One hole at infinite repulsion on a wheel with six spokes

Six electrons, at most one to a site, move with the hopping T for each spin, whose one-particle matrix is also called T. For this Hamiltonian H, enclose the lowest eigenvalue E₀, and compare it with the fully polarized states, for
  (a) T = −(c₁†c₂ + 3c₁†c₆ + c₁†c₇ + 3c₂†c₃ + c₂†c₇ + 3c₃†c₄ + 3c₃†c₇ + c₄†c₅ + 3c₄†c₇ + 3c₅†c₆ + 3c₅†c₇ + 3c₆†c₇ + h.c.)
  (b) T = −(c₁†c₂ + c₁†c₆ + c₁†c₇ + c₂†c₃ + c₂†c₇ + c₃†c₄ + c₃†c₇ + c₄†c₅ + c₄†c₇ + c₅†c₆ + c₅†c₇ + c₆†c₇ + h.c.)
  (c) T = −(3c₁†c₂ + 3c₁†c₆ + 3c₁†c₇ + 2c₂†c₃ + 2c₂†c₇ + c₃†c₄ + 3c₃†c₇ + c₄†c₅ + 2c₄†c₇ + 2c₅†c₆ + 3c₅†c₇ + 2c₆†c₇ + h.c.)

Bounds are rounded outwards (lower ones down, upper ones up). Percentages come from the rounded numbers as printed.

(a) Split a state by the hole's site. Each hop maps one part unitarily onto another, so by Cauchy–Schwarz the energy is at least that of one particle whose amplitudes are the parts' norms, with every hopping negative (Nagaoka). For a positive vector, the least ratio of image to vector bounds that matrix from below. The negative hoppings map (9, 9, 16, 15, 15, 16, 23) to (−80, −80, −141, −132, −132, −141, −204), so E₀ ≥ −80/9 ≥ −8.8889.

Among polarized electrons the hole moves with −T. For the hole's amplitudes x in a polarized state, xᵀ(5 − T)x = (1/5)(5x₁ + x₂ + 3x₆ + x₇)² + (1/5)(3x₂ + 5x₃ + 3x₄ + 3x₇)² + (1/5)(x₄ + 5x₅ + 3x₆ + 3x₇)² + (3/25)(−3x₂ + 5x₄ − x₆ + x₇)² + (4/75)(6x₂ − 3x₆ − 2x₇)² + (1/5)(2x₆ + x₇)² + (2/3)x₇², so no polarized state lies below −5.

Pair the electrons instead, in singlets (i,j) = (c†ᵢ↑c†ⱼ↓ + c†ⱼ↑c†ᵢ↓)/√2, and add up one pairing for each site of the hole:
hole | singlets | amplitude a
1 | (2,6)(3,4)(5,7) | 1
2 | (1,7)(3,6)(4,5) | 0
3 | (1,2)(4,7)(5,6) | 3
4 | (1,2)(3,7)(5,6) | 3
5 | (1,2)(3,4)(6,7) | 3
6 | (1,2)(3,4)(5,7) | 4
7 | (1,2)(3,4)(5,6) | 5
A hop moves one end of a singlet, and each loop of 2k sites by which two pairings differ gives their overlap a factor (−½)ᵏ⁻¹. The hops have the overlaps 1/4 on 1–2, 2–3; 1 on 1–6, 3–4, 3–7, 4–7, 5–6, 5–7, 6–7; −1/2 on 1–7, 2–7, 4–5. So ⟨H⟩ = −2Σ |Tᵢⱼ|·overlap·aᵢaⱼ/Σ aᵢ² = −2(12 − 5/2 + 27 + 45 − 9/2 + 45 + 36 + 45 + 60)/69 = −526/69 ≤ −7.6231, and no ground state is fully polarized.

Hence −8.8889 ≤ E₀ ≤ −7.6231, a gap of 17% of the trial energy's depth below the spectrum's mean (at 0). Numerically (uncertified) E₀ ≈ −7.9430, so the lower bound has 75% of the slack.

(b) The negative hoppings map (14, 14, 14, 14, 14, 14, 23) to (−51, −51, −51, −51, −51, −51, −84), so E₀ ≥ −84/23 ≥ −3.6522.

For the hole's amplitudes x in a polarized state, xᵀ(2 − T)x = (1/2)(2x₁ + x₂ + x₆ + x₇)² + (1/2)(x₂ + 2x₃ + x₄ + x₇)² + (1/4)(2x₂ − x₄ − x₆)² + (1/2)(x₄ + 2x₅ + x₆ + x₇)² + (1/2)x₇² + (3/4)(x₄ − x₆)², so no polarized state lies below −2.

Pair the electrons instead:
hole | singlets | amplitude a
1 | (2,3)(4,5)(6,7) | 3
2 | (1,6)(3,7)(4,5) | 3
3 | (1,6)(2,7)(4,5) | 3
4 | (1,6)(2,3)(5,7) | 3
5 | (1,6)(2,3)(4,7) | 3
6 | (1,7)(2,3)(4,5) | 3
7 | (1,6)(2,3)(4,5) | 7
The hops have the overlaps −1/2 on 1–2, 3–4, 5–6; 1 on 1–6, 1–7, 2–3, 2–7, 3–7, 4–5, 4–7, 5–7, 6–7. So ⟨H⟩ = −2(−9/2 + 9 + 21 + 9 + 21 − 9/2 + 21 + 9 + 21 − 9/2 + 21 + 21)/103 = −279/103 ≤ −2.7087, and no ground state is fully polarized.

Hence −3.6522 ≤ E₀ ≤ −2.7087, a gap of 35% of the trial energy's depth below the spectrum's mean (at 0). Numerically E₀ ≈ −3.0578, so the lower bound has 63% of the slack.

(c) The negative hoppings map (10, 8, 7, 5, 7, 8, 13) to (−87, −70, −60, −40, −60, −70, −114), so E₀ ≥ −114/13 ≥ −8.7693.

For the hole's amplitudes x in a polarized state, xᵀ(6 − T)x = (3/2)(2x₁ + x₂ + x₆ + x₇)² + (1/6)(2x₂ + 6x₃ + x₄ + 3x₇)² + (1/6)(x₄ + 6x₅ + 2x₆ + 3x₇)² + (1/6)(−x₂ + 2x₄ − x₆ + 3x₇)² + 5x₄² + (1/33)(11x₂ − 5x₆)² + (32/11)x₆², so no polarized state lies below −6.

Pair the electrons instead:
hole | singlets | amplitude a
1 | (2,3)(4,5)(6,7) | 5
2 | (1,7)(3,6)(4,5) | −3
3 | (1,6)(2,7)(4,5) | 3
4 | (1,6)(2,3)(5,7) | 2
5 | (1,6)(2,3)(4,7) | 3
6 | (1,7)(2,3)(4,5) | 4
7 | (1,6)(2,3)(4,5) | 7
The hops have the overlaps −1/2 on 1–2, 2–3, 2–7, 3–4, 5–6; 1 on 1–6, 1–7, 3–7, 4–5, 4–7, 5–7, 6–7. So ⟨H⟩ = −2(45/2 + 60 + 105 + 9 + 21 − 3 + 63 + 6 + 28 − 12 + 63 + 56)/121 = −837/121 ≤ −6.9173, and no ground state is fully polarized.

Hence −8.7693 ≤ E₀ ≤ −6.9173, a gap of 27% of the trial energy's depth below the spectrum's mean (at 0). Numerically E₀ ≈ −7.4802, so the lower bound has 70% of the slack.